How much frustration a ferromagnet on the square-hexagon-dodecagon lattice with the diameters of its hexagons survives, J = (−1, −1, −0.25, J₄)

Spins 1/2 sit on the infinite square-hexagon-dodecagon lattice with the diameters of its hexagons. Its 2D cell has twelve sites (A1 to A12), and A8(0,1) is A8 shifted by (0,1) cells. Each cell's 24 bonds form four symmetry classes:
class 1, J₁ = −1: A1–A12, A2–A7, A3–A11, A4–A5, A6–A10, A8–A9 (making dimers)
class 2, J₂ = −1: A1–A8(0,1), A2–A4, A3–A6(1,0), A5–A7, A9–A12(0,−1), A10–A11(−1,0) (making dimers)
class 3, J₃ = −0.25: A1–A2, A3–A7, A4–A10, A5–A9, A6–A8, A11–A12 (making dimers)
class 4, J₄ > 0: A1–A3, A2–A11, A4–A8, A5–A6, A7–A12, A9–A10 (diameters, making dimers)
H = Σ J Sᵢ·Sⱼ counts each bond once, with ħ = 1. Bound J₄*, the largest J₄ at which the fully polarized state is a ground state.

Bounds are rounded outwards (lower ones down, upper ones up). Gaps and percentages come from the printed bounds.

Let p₁, p₂, p₃, p₄ average the singlet projector Π = 1/4 − S·S by class. A cell's energy exceeds the polarized state's by 6p₁ + 6p₂ + 1.5 p₃ − 6J₄p₄. Three spins obey aΠ₁₂ + bΠ₂₃ ≥ Π₁₃/(1/a + 1/b) for a, b > 0, like conductances in series. The path A1–A12–A11–A3 spans a class-4 bond. Sharing each ferromagnetic coupling among that path's symmetry copies gives 1/2 to each of its two class-1 bonds and 1/4 to its one class-3 bond. So J₄* ≥ 1/(2 × 2 + 4) = 1/8.

To test magnons of long wavelength, tilt the spins by small angles proportional to u = 0, 4, 5, 4, 5, 5, 5, 9, 9, 4, 4, 0 on A1, A2, A3, A4, A5, A6, A7, A8, A9, A10, A11, A12, growing by 0 and −9 per cell along the axes. A bond's Π is then proportional to (Δu)², and by class Σ(Δu)² is 4 × 1² = 4, 0, 4 × 4² = 64 and 4 × 5² = 100. So J₄* ≤ (4 + 0.25 × 64)/100 = 1/5 = 0.2.

Each of these optimized states lies below the polarized one for J₄ over its entry, by interval arithmetic.
state | J₄* ≤
two magnons over 3000 nearby relative positions, with Bloch phases (0°, 0°) per cell | 0.199
three magnons over 9000 nearby relative positions, with Bloch phases (0°, 0°) per cell | 0.195
24 unentangled spins, repeated by (1,0) (1,−2), with p₄ = 0.37 | 0.209
two 12-site clusters, repeated by (1,0) (1,−2), with p₄ = 0.45 | 0.195
two 12-site clusters joined by four 4-site gates, repeated by (1,0) (1,−2), with p₄ = 0.49 | 0.190
With four magnons, the best state found gains less than 0.001 on one magnon.

Spread the coefficients of 6p₁ + 6p₂ + 1.5 p₃ − 6J₄p₄ over a cluster to make an operator W, perhaps with added terms whose weights cancel over equivalent places. If W ≥ 0, then summing its symmetry copies shows that no state lies below the polarized one, so J₄* ≥ J₄. Here are six of 50 clusters tried with tuned weights, each the best trade-off of bound and simplicity in its size range, except V, picked as a weaker contrast:
I, A1 with its four neighbours and two further sites: A1, A12, A2, A8(0,1), A3, A11, A7
II, A1 with its four neighbours and four further sites: A1, A12, A2, A8(0,1), A3, A11, A7, A9(0,1), A6(1,0)
III, A1 with its four neighbours and five further sites: A1, A12, A2, A8(0,1), A3, A11, A7, A9(0,1), A4, A6(1,0)
IV, a square with its six neighbours and two further sites: A1, A2, A7, A3, A11, A12, A4, A5, A6(1,0), A8(0,1), A9(0,1), A10(1,0)
V, a square with its eight neighbours: A1, A12, A9(0,1), A8(0,1), A2, A11, A5(0,1), A6(0,1), A3, A7, A4(0,1), A10(0,1)
VI, a class-2 bond with its six neighbours and six further sites: A1, A8(0,1), A12, A9(0,1), A2, A6(0,1), A3, A4(0,1), A11, A5(0,1), A7, A10(0,1), A4, A3(−1,1)
The table has the best J₄ at which a search by Newton's method certified each, to 0.001, with the number of free weights in brackets.
cluster | sites | equal weights | tuned weights | added pair terms | added four-site terms | gap relative to 0.190 | seconds
I | 7 | 0.140 | 0.147 (6) | 0.149 (11) | 0.152 (44) | 20% | 0.5
II | 9 | 0.137 | 0.157 (9) | 0.158 (24) | not run | 17% | 1
III | 10 | 0.147 | 0.159 (10) | 0.160 (32) | not run | 16% | 2
IV | 12 | 0.140 | 0.160 (1) | none free | not run | 16% | 0.7
V | 12 | 0.150 | 0.158 (3) | 0.160 (5) | not run | 16% | 2
VI | 14 | 0.158 | 0.161 (8) | 0.163 (26) | not run | 14% | 32

At J₄ = 0.16, number the sites of IV from 1 to 12 and share out these weights evenly:
Π, class 1, total 6: 5.9 over 1–6, 2–3, 4–5; 0.1 over 7–8, 9–12, 10–11
Π, class 2, total 6: 6 over 1–10, 2–7, 3–8, 4–9, 5–12, 6–11
Π, class 3, total 1.5: 1.5 over 1–2, 3–4, 5–6
Π, class 4, total −0.96: −0.96 over 1–4, 2–5, 3–6
Interval Cholesky factorization proves W ≥ 0.0019 outside the polarized multiplet, where it vanishes, so J₄* ≥ 0.16.

The best lower bound is the table's entry for VI with added pair terms, whose certificate isn't printed. So 0.163 ≤ J₄* ≤ 0.190. Cluster VI closes 58% of the distance from 0.125 to 0.190. The softest single magnon found would put the threshold at 0.200, which the state of two 12-site clusters joined by four 4-site gates proves too high by at least 0.010.